Quantum Max Cut on a 3-regular graph with 14 vertices and 21 edges

On 14 qubits, hᵢⱼ = (1 − SWAPᵢⱼ)/2 projects on a singlet. Bound the top eigenvalue λ of Σ hᵢⱼ over the 21 edges 1–2, 1–10, 1–13, 2–3, 2–11, 3–4, 3–7, 4–5, 4–6, 5–6, 5–8, 6–7, 7–8, 8–9, 9–10, 9–14, 10–11, 11–12, 12–13, 12–14, 13–14.

Bounds are rounded outwards (lower ones down, upper ones up). Percentages come from the printed bounds, and the share of λ that the matching achieves is rounded down.

Any state's score bounds λ from below. A maximum cut, {1,3,6,8,11,14} | {2,4,5,7,9,10,12,13}, misses 4–5, 9–10, 12–13, and scores 18/2 as a product state. Singlets on the matching 1–13, 2–3, 4–5, 6–7, 8–9, 10–11, 12–14 leave 1/4 on the other edges, and score 7 + 14/4 = 10.5.

From above, a star of d edges has Σh ≤ (d+1)/2, so the positive parts of 2⟨h⟩ − 1 form a fractional matching. Its dual, yᵢ + yⱼ ≥ 1 with y = 1/2 on every vertex, gives λ ≤ (21 + 7)/2 = 14.

Squares of Hermitian operators are nonnegative, and expand by h² = h and {hᵢⱼ, hᵢₖ} = (hᵢⱼ + hᵢₖ − hⱼₖ)/2. Images are under (1 11)(12 13).
  (2 − (h₁,₂ + h₁,₁₀ + h₁,₁₃))² = 4 − 2(h₁,₂ + h₁,₁₀ + h₁,₁₃) − 0.5(h₂,₁₀ + h₂,₁₃ + h₁₀,₁₃), weight 30, 2 images
  (5 − 3(h₂,₃ + h₃,₄) − h₃,₇)² = 25 − 15(h₂,₃ + h₃,₄) − 6h₃,₇ − 4.5h₂,₄ − 1.5(h₂,₇ + h₄,₇), weight 4
  (3 − (h₃,₇ + h₇,₈) − 2h₆,₇)² = 9 − 3.5(h₃,₇ + h₇,₈) − 6h₆,₇ − (h₃,₆ + h₆,₈) − 0.5h₃,₈, weight 10
  (4 − 3h₅,₈ − (h₇,₈ + h₈,₉))² = 16 − 12h₅,₈ − 5(h₇,₈ + h₈,₉) − 1.5(h₅,₇ + h₅,₉) − 0.5h₇,₉, weight 5
  (7 − 2h₈,₉ − 4(h₉,₁₀ + h₉,₁₄))² = 49 − 16h₈,₉ − 28(h₉,₁₀ + h₉,₁₄) − 4(h₈,₁₀ + h₈,₁₄) − 8h₁₀,₁₄, weight 2
  (3 − 2(h₄,₅ + h₄,₆ + h₅,₆))² = 9 − 6(h₄,₅ + h₄,₆ + h₅,₆), weight 10
  (3 − 2(h₁₂,₁₃ + h₁₂,₁₄ + h₁₃,₁₄))² = 9 − 6(h₁₂,₁₃ + h₁₂,₁₄ + h₁₃,₁₄), weight 10
The weighted sum is ≥ 0, with constant 2×30×4 + 4×25 + 10×9 + 5×16 + 2×49 + 10×9 + 10×9 = 788. Dropping non-edges, each coefficient of −h should reach 60:
  1–2, 2–11: 30×2 = 60
  1–10, 10–11: 30×2 = 60
  1–13, 11–12: 30×2 = 60
  2–3: 4×15 = 60
  3–4: 4×15 = 60
  3–7: 4×6 + 10×3.5 = 59, short by 1
  4–5: 10×6 = 60
  4–6: 10×6 = 60
  5–6: 10×6 = 60
  5–8: 5×12 = 60
  6–7: 10×6 = 60
  7–8: 10×3.5 + 5×5 = 60
  8–9: 5×5 + 2×16 = 57, short by 3
  9–10: 2×28 = 56, short by 4
  9–14: 2×28 = 56, short by 4
  12–13: 10×6 = 60
  12–14, 13–14: 10×6 = 60
Since h ≤ 1, λ ≤ (788 + 12)/60 < 13.3334.

Diagonalization certifies 12.1423 ≤ λ ≤ 12.1424. Measured from the lower end, the stars are 15% off and these squares 9.8%. At level k of a hierarchy, a semidefinite program finds the best sum of squares of degree-k polynomials in Paulis or swaps:
  Pauli level 1 (69 moments): λ ≤ 17.0921, 41% off
  swap level 1 (1932 moments, 2 s): λ ≤ 12.5592, 3.4% off
  Pauli level 2 (1932 moments, 3 s): λ ≤ 12.2779, 1.1% off

Uncertified ⟨h⟩ at swap level 1 (in brackets, the top eigenstate), for one edge of each symmetry class: 0.62 (0.70) on 1–2, 0.60 (0.70) on 1–10, 0.66 (0.35) on 1–13, 0.63 (0.45) on 2–3, 0.73 (0.83) on 3–4, 0.54 (0.57) on 3–7, 0.40 (0.22) on 4–5, 0.51 (0.57) on 4–6, 0.51 (0.57) on 5–6, 0.76 (0.83) on 5–8, 0.79 (0.74) on 6–7, 0.55 (0.56) on 7–8, 0.58 (0.46) on 8–9, 0.62 (0.47) on 9–10, 0.67 (0.89) on 9–14, 0.46 (0.95) on 12–13, 0.52 (0.27) on 12–14. The relaxation puts 7.557 on the 21 pairs within {1,9…14}, where a total spin ≥ 1/2 allows (7 − 1)(7 + 3)/8 = 7.5. That constraint alone gives 12.5541, closing 1% of the gap.

By the printed squares alone, the matching achieves 10.5/13.3334 ≥ 78.7% of λ.